Pair binding on a seven-site cluster with 19 bonds in the repulsive Hubbard model, over a range of U

The seven sites have one orbital each, and the 19 bonds are 1–2–…–7, 1–3, 1–4, 1–5, 1–6, 1–7, 2–4, 2–5, 2–6, 2–7, 3–5, 4–6, 4–7 and 5–7. The Hamiltonian is H = −t Σ hᵢⱼ + U Σ nᵢ↑nᵢ↓, where hᵢⱼ = Σσ (c†ᵢσ cⱼσ + h.c.) hops along a bond. Here t = 1, so energies are in units of t.

E(N) is the lowest energy of this finite model with N electrons, and Δ = E(12) + E(10) − 2E(11) is negative when a pair binds. What is its sign throughout 2 ≤ U ≤ 6?

Lower bounds are rounded down, and intervals where Δ's sign is proved are rounded inwards. Percentages come from the printed intervals.

The one-electron levels are −5.503, −0.385, 1 (four times) and 1.888, so 11 free electrons leave an open shell, with seven in the four orbitals at 1. Values on a grid prove nothing in between, but each E is a minimum of functions linear in U, and so is concave. It therefore lies above the chord through any two lower bounds, between their points, and below the straight line ⟨H(U)⟩ of any one trial state, whose slope is that state's number of doubly occupied sites. The lower bounds below come from verified Cholesky factorizations (the numbers of multiplets are 441 for N = 10, 147 for N = 11 and 49 for N = 12; 0.2 s in all), and the lines from the lowest state at each point, rounded upwards.

U | E(10) ≥ | line above E(10) | E(11) ≥ | line above E(11) | E(12) ≥ | line above E(12)
2 | 0.6015 | −5.5902 + 3.0959U | 3.5551 | −4.6262 + 4.0907U | 6.4906 | −3.6752 + 5.083U
3 | 3.6780 | −5.5046 + 3.0609U | 7.6281 | −4.5479 + 4.0587U | 11.5594 | −3.6112 + 5.0569U
4 | 6.7285 | −5.4387 + 3.0419U | 11.6770 | −4.4859 + 4.0408U | 16.6077 | −3.5561 + 5.041U
4.9 | 9.4611 | −5.3923 + 3.0314U | 15.3089 | −4.4416 + 4.0308U | 21.1401 | −3.5145 + 5.0316U
6 | 12.7906 | −5.3476 + 3.0231U | 19.7380 | −4.3985 + 4.0228U | 26.6702 | −3.4724 + 5.0238U

The lines above the mean of E(10) and E(12) from U = 4.9 and 6 meet at U ≈ 5.3913, at a height of 17.2816. The rival chord, under E(11), is at 17.2871 there and clears both ends too, so Δ < 0 on that whole interval. The points were chosen one at a time, each near the middle of a long stretch that was still open. Using every interval's chords and the lines from its two ends, they decide this much:

point added | proved | share of the range left open
2 and 6 | Δ < 0 on (2, 2.2) and (5.68, 6) | 87%
4 | Δ < 0 on (2, 2.31), (3.56, 4.78) and (4.97, 6) | 36%
3 | Δ < 0 on (2, 4.78) and (4.97, 6) | 4.8%
4.9 | Δ < 0 on (2, 6) | 0%

Repulsion alone thus binds a pair here: at U = 3, two copies of the cluster gain at least 0.0186 (in units of t) by holding 10 and 12 electrons instead of 11 each.